C₂¹¹⁺ at a bond length of 3, lowest δg state: bounding the mean inverse distance from a nucleus from both sides by a moment bootstrap

An electron moves around two fixed nuclei on the z axis: A, of charge 6, at z = −1.5, and B, of charge 6, at z = 1.5. Its distances are a from A and b from B. E is the lowest level with angular momentum 2 about the z axis. In atomic units, without the constant Coulomb energy between A and B,
  H = −∇²/2 + V, with V = −6/a − 6/b.
Take it as known from a trial state that E ≤ −4.0532. The trial state's other means are not bounds, however. The task is to bound the mean inverse distance from a nucleus in the exact state, without a basis set.

The configurations are |a − b| ≤ 3 ≤ a + b. Let c = (a² + b² − 9)/(2ab), the cosine of the angle between the directions to A and B. The lowest state is unique and has no nodes beyond those that its symmetry forces, so it is χ times a function of a and b that is symmetric in a and b, where χ = (x + iy)². As ∇²χ = 0, ∇²(χf) = χΔf, where Δf = ∇²f + 2∇χ·∇f/χ. Then
  |∇a|² = 1, |∇b|² = 1, ∇a·∇b = c, Δa = 6/a, Δb = 6/b.
The quantity to bound is the mean of O = 1/(2a) + 1/(2b). In the trial state, which comes from a large variational calculation, this mean is about 0.509 (computed).

Let ψ be the lowest state, ⟨X⟩ the mean of X with weight |ψ|², and g = ∇ ln(ψ/χ). For any function f, ⟨f(H − E)⟩ = 0, which after integrating by parts reads
  ⟨f|g|²/2 + f(V − E) − Δf/4⟩ = 0.
For any vector field Y, integrating by parts gives
  ⟨Y·g + div Y/2⟩ = 0,
where div includes the weight |χ|², so that div(h∇v) = ∇h·∇v + hΔv. Here Y and ∇f must stay bounded near the charges, have no jumps, and grow at most like a power, so that no boundary term is left. The bootstrap keeps a few of these identities, forgets that they come from a wave function, and allows any probability distribution of the configuration and of g that satisfies them. The bound is the most extreme mean of any allowed distribution. An identity that this distribution already satisfies can't improve it alone. One that it violates may not either, if other distributions tie with it. To prove a bound, add the identities with multipliers, so that f and Y become sums. Completing the square in g gives
  ⟨f(V − E) − Δf/4 + div Y/2 − |Y|²/(2f)⟩ ≤ 0, provided that f ≥ 0.
As f ≥ 0, this stays true with E raised to −4.0532. Call the function in these brackets U. Then if O + U ≥ C everywhere, ⟨O⟩ ≥ C, and if O − U ≤ C everywhere, ⟨O⟩ ≤ C. “Proved” means that this was verified rigorously for all configurations by Bernstein subdivision. Proved bounds are rounded outwards. Limits are for ε → 0⁺, and a vanishing probability can still add to a mean that is large there. The distributions are rounded, so they meet even the kept identities only to within about 3% of their terms.

Each round scans a list of 16 simple identities for single additions, taking each f with its matching Y. It also looks for groups, by adding all the identities up to some degree and, if they gain, dropping the least useful in turn. It sets aside additions that gain too little, are numerically doubtful, or would bring more than 6 new identities or 14 in all. Of the rest it keeps the one with the largest estimate of ln(old gap/new gap)/(n + 1), even if another has a better bound. Here n is the number of identities added, and the gap is to the trial state's mean of O. Any other additions shown are picked afterwards, and only if their bounds are worse and don't nearly tie. The tests on the distributions also come afterwards, and play no part in the choice.

First the lower bound. Start with (1) and (2):
  (1) f = 1: ⟨|g|²⟩/2 − 6⟨1/a⟩ − 6⟨1/b⟩ − E = 0.
  (2) Y = ∇a + ∇b: ⟨∇a·g⟩ + ⟨∇b·g⟩ + 3⟨1/a⟩ + 3⟨1/b⟩ = 0.
With f = 0.118 and Y = 0.07∇a + 0.07∇b, ⟨O⟩ ≥ 0.395 is proved.
The allowed distribution with the smallest ⟨O⟩ is about this one (computed), which no wave function has:
  probability 1 at a = 5, b = 2 (on the axis, on the side of B), with g = −0.593∇a − 0.593∇b
  probability 0.094ε at a = 3 + ε, b = ε (at B), with g = −0.593∇a − 0.593∇b

Round 1. Some of the candidate identities, tested on this distribution with E = −4.0532:
  (3) f = a + b: ⟨(a + b)|g|²⟩/2 − 3⟨1/a⟩/2 − 3⟨1/b⟩/2 − 12 − 6⟨a/b⟩ − 6⟨b/a⟩ − E⟨a + b⟩ = 0.
    Here the left side is 4.9 − 0.3 − 0.9 − 12.0 − 16.7 − 2.4 + 28.4 ≈ 1.0.
  (4) Y = a∇b + b∇a: ⟨b∇a·g⟩ + ⟨a∇b·g⟩ + 3⟨a/b⟩ + 3⟨b/a⟩ + ⟨c⟩ = 0.
    Here the left side is −2.37 − 5.93 + 8.35 + 1.20 + 1.00 ≈ 2.25.
  (5) Y = a∇a + b∇b: ⟨a∇a·g⟩ + ⟨b∇b·g⟩ + 7 = 0.
    Here the left side is −5.93 − 2.37 + 7.00 ≈ −1.30.
  (6) f = a² + b²: ⟨(a² + b²)|g|²⟩/2 − 7 − 6⟨a²/b⟩ − 6⟨a⟩ − 6⟨b²/a⟩ − 6⟨b⟩ − E⟨a² + b²⟩ = 0.
    Here the left side is 20 − 7 − 80 − 30 − 5 − 12 + 118 ≈ 4.
  (7) Y = a²∇a + b²∇b: ⟨a²∇a·g⟩ + ⟨b²∇b·g⟩ + 4⟨a⟩ + 4⟨b⟩ = 0.
    Here the left side is −29.7 − 4.7 + 20.0 + 8.0 ≈ −6.4.
  (8) Y = a²∇b + b²∇a: ⟨b²∇a·g⟩ + ⟨a²∇b·g⟩ + 3⟨a²/b⟩ + 3⟨b²/a⟩ + ⟨ac⟩ + ⟨bc⟩ = 0.
    Here the left side is −4.7 − 29.7 + 40.0 + 2.4 + 5.0 + 2.0 ≈ 15.0.
Adding identities to those kept so far would give (computed):
  (3), (4) and (5): ⟨O⟩ ≥ 0.479
  (6), (7) and (8): ⟨O⟩ ≥ 0.486
Keep (6), (7) and (8). Leaving one of them out would give, for example (computed):
  (6) and (7) alone: ⟨O⟩ ≥ 0.401
With f = 0.257 + 0.0185a² + 0.0185b² and Y = (0.25 + 0.002a² + 0.05b²)∇a + (0.25 + 0.05a² + 0.002b²)∇b, ⟨O⟩ ≥ 0.485 is proved.
The allowed distribution with the smallest ⟨O⟩ is about this one (computed), which no wave function has:
  probability 0.941 at a = 2.91, b = 1.53 (on the side of B), with g = −0.84∇a − 1.48∇b
  probability 0.059 at a = 5.7, b = 2.7 (on the axis, on the side of B), with g = −0.684∇a − 1.9∇b

Round 2. Some of the candidate identities, tested on this distribution with E = −4.0532:
  (3) as above.
    Here the left side is 8.8 − 0.5 − 1.0 − 12.0 − 11.5 − 3.1 + 18.9 ≈ −0.4.
  (4) as above.
    Here the left side is −2.05 − 5.39 + 5.74 + 1.57 + 0.25 ≈ 0.12.
  (5) as above.
    Here the left side is −3.99 − 2.79 + 7.00 ≈ 0.22.
  (9) Y = ab∇a + ab∇b: ⟨ab∇a·g⟩ + ⟨ab∇b·g⟩ + ⟨a(7 + c)⟩/2 + ⟨b(7 + c)⟩/2 = 0.
    Here the left side is −7.1 − 9.3 + 11.2 + 5.8 ≈ 0.6.
  (10) f = ab: ⟨ab|g|²⟩/2 − 3⟨a/b⟩/2 − 3⟨b/a⟩/2 − 6⟨a⟩ − 6⟨b⟩ − ⟨c⟩/2 − E⟨ab⟩ = 0.
    Here the left side is 10.2 − 2.9 − 0.8 − 18.4 − 9.6 − 0.1 + 20.7 ≈ −0.9.
Adding identities to those kept so far would give (computed):
  (3), (4) and (5): ⟨O⟩ ≥ 0.4927
  (4): ⟨O⟩ ≥ 0.4914
  (9) and (10): ⟨O⟩ ≥ 0.4973
Keep (9) and (10). Leaving one of them out would give, for example (computed):
  (9) alone: ⟨O⟩ ≥ 0.4925
  (10) alone: ⟨O⟩ ≥ 0.4904
With f = 0.0642 + 0.0227a² + 0.017ab + 0.0227b² and Y = (0.04 + 0.003a² + 0.045ab + 0.04b²)∇a + (0.04 + 0.04a² + 0.045ab + 0.003b²)∇b, ⟨O⟩ ≥ 0.4969 is proved.
One more round was tried, but did not end in a better proved bound.

Now the upper bound. Start with (1) and (2).
With f = 0.116 and Y = 0.4∇a + 0.4∇b, ⟨O⟩ ≤ 2.29 is proved.
The allowed distribution with the largest ⟨O⟩ is about this one (computed), which no wave function has:
  probability 1 at a = 5, b = 2 (on the axis, on the side of B), with g = −3.45∇a − 3.45∇b
  probability 3.8ε at a = 3 + ε, b = ε (at B), with g = −3.45∇a − 3.45∇b

Round 1. Some of the candidate identities, tested on this distribution with E = −4.0532:
  (3) as above.
    Here the left side is 167 − 0.3 − 6 − 12 − 83 − 2 + 28 ≈ 92.
  (10) as above.
    Here the left side is 238 − 21 − 0.6 − 30 − 12 − 0.5 + 41 ≈ 215.
  (9) as above.
    Here the left side is −69.0 − 69.0 + 20.0 + 8.0 ≈ −110.0.
  (4) as above.
    Here the left side is −13.8 − 34.5 + 41.7 + 1.2 + 1.0 ≈ −4.4.
Adding identities to those kept so far would give (computed):
  (9) and (10): no gain (meaning under about 1% of what is left to gain)
  (3) and (4): ⟨O⟩ ≤ 0.67
Keep (3) and (4). Leaving one of them out would give, for example (computed):
  (3) alone: no gain
With f = −0.19 + 0.13a + 0.13b and Y = (0.3b − 0.05)∇a + (0.3a − 0.05)∇b, ⟨O⟩ ≤ 0.68 is proved.
The allowed distribution with the largest ⟨O⟩ is about this one (computed), which no wave function has:
  probability 0.78 at a = 3.67, b = 1.15 (on the side of B), with g = −0.68∇a − 2.41∇b
  probability 0.22 at a = 2.4, b = 0.6 (between A and B, on the side of B), with g = −0.65∇a − 3.35∇b

Round 2. Some of the candidate identities, tested on this distribution with E = −4.0532:
  (5) as above.
    Here the left side is −5.25 − 2.94 + 7.00 ≈ −1.19.
  (10) as above.
    Here the left side is 15.2 − 5.1 − 0.4 − 20.3 − 6.2 − 0.2 + 14.6 ≈ −2.4.
  (9) as above.
    Here the left side is −6.8 − 10.3 + 12.6 + 3.8 ≈ −0.7.
Adding identities to those kept so far would give (computed):
  (5): ⟨O⟩ ≤ 0.610
  (9) and (10): no gain
Keep (5). With f = 0.34 + 0.0141a + 0.0141b and Y = (0.5 − 0.16a + 0.2b)∇a + (0.5 + 0.2a − 0.16b)∇b, ⟨O⟩ ≤ 0.612 is proved.
The allowed distribution with the largest ⟨O⟩ is about this one (computed), which no wave function has:
  probability 1 at a = 3.07, b = 1.12 (on the side of B), with g = −0.58∇a − 2.34∇b
  probability 0.1ε at a = 1/ε + 3, b = 1/ε (far away, on the axis, on the side of B), with g = −1.42∇a − 1.42∇b

Round 3. Some of the candidate identities, tested on this distribution with E = −4.0532:
  (6) as above.
    Here the left side tends to +∞.
  (7) as above.
    Here the left side tends to −∞.
  (10) as above.
    Here the left side tends to +∞.
  (9) as above.
    Here the left side tends to −∞.
  (8) as above.
    Here the left side tends to −∞.
  (11) f = a²b + ab²: ⟨(a²b + ab²)|g|²⟩/2 − 3⟨a²/b⟩/2 − 7⟨a⟩/2 − 3⟨b²/a⟩/2 − 7⟨b⟩/2 − 6⟨a²⟩ − 12⟨ab⟩ − ⟨ac⟩ − 6⟨b²⟩ − ⟨bc⟩ − E⟨a²b + ab²⟩ = 0.
    Here the left side tends to +∞.
  (12) Y = a²b∇b + ab²∇a: ⟨ab²∇a·g⟩ + ⟨a²b∇b·g⟩ + 7⟨a²⟩/2 + 7⟨b²⟩/2 + 2⟨abc⟩ = 0.
    Here the left side tends to −∞.
  (13) Y = a²b∇a + ab²∇b: ⟨a²b∇a·g⟩ + ⟨ab²∇b·g⟩ + 8⟨ab⟩ + ⟨a²c⟩/2 + ⟨b²c⟩/2 = 0.
    Here the left side tends to −∞.
Adding identities to those kept so far would give (computed):
  (9) and (10): ⟨O⟩ ≤ 0.590
  (6), (7) and (8): ⟨O⟩ ≤ 0.535
  (11), (12) and (13): ⟨O⟩ ≤ 0.583
Keep (6), (7) and (8). Leaving one of them out would give, for example (computed):
  (6) and (7) alone: ⟨O⟩ ≤ 0.537
  (6) and (8) alone: ⟨O⟩ ≤ 0.578
With f = 1.563 − 0.401a − 0.401b + 0.06a² + 0.06b² and Y = (1.708 − 0.8a − 0.04b + 0.11a² + 0.02b²)∇a + (1.708 − 0.04a − 0.8b + 0.02a² + 0.11b²)∇b, ⟨O⟩ ≤ 0.536 is proved.
The allowed distribution with the largest ⟨O⟩ is left out, because once rounded it would make an addition that gains look useless.

Round 4. Some of the candidate identities:
  (14) f = a³ + b³: ⟨(a³ + b³)|g|²⟩/2 − 6⟨a⟩ − 6⟨b⟩ − 6⟨a³/b⟩ − 6⟨a²⟩ − 6⟨b³/a⟩ − 6⟨b²⟩ − E⟨a³ + b³⟩ = 0.
  (15) Y = a³∇b + b³∇a: ⟨b³∇a·g⟩ + ⟨a³∇b·g⟩ + 3⟨a³/b⟩ + 3⟨b³/a⟩ + 3⟨a²c⟩/2 + 3⟨b²c⟩/2 = 0.
  (16) Y = a³∇a + b³∇b: ⟨a³∇a·g⟩ + ⟨b³∇b·g⟩ + 9⟨a²⟩/2 + 9⟨b²⟩/2 = 0.
Adding identities to those kept so far would give (computed):
  (11), (12) and (13): ⟨O⟩ ≤ 0.5317
  (9) and (10): ⟨O⟩ ≤ 0.5237
  (14), (15) and (16): ⟨O⟩ ≤ 0.5326
Keep (9) and (10). Leaving one of them out would give, for example (computed):
  (9) alone: ⟨O⟩ ≤ 0.5325
  (10) alone: ⟨O⟩ ≤ 0.5339
With f = 1.184 − 0.188a − 0.188b + 0.046a² − 0.06ab + 0.046b² and Y = (1.254 − 0.5a + 0.186b + 0.08a² − 0.09ab + 0.027b²)∇a + (1.254 + 0.186a − 0.5b + 0.027a² − 0.09ab + 0.08b²)∇b, ⟨O⟩ ≤ 0.5241 is proved.

Together, 0.4969 ≤ ⟨O⟩ ≤ 0.5241.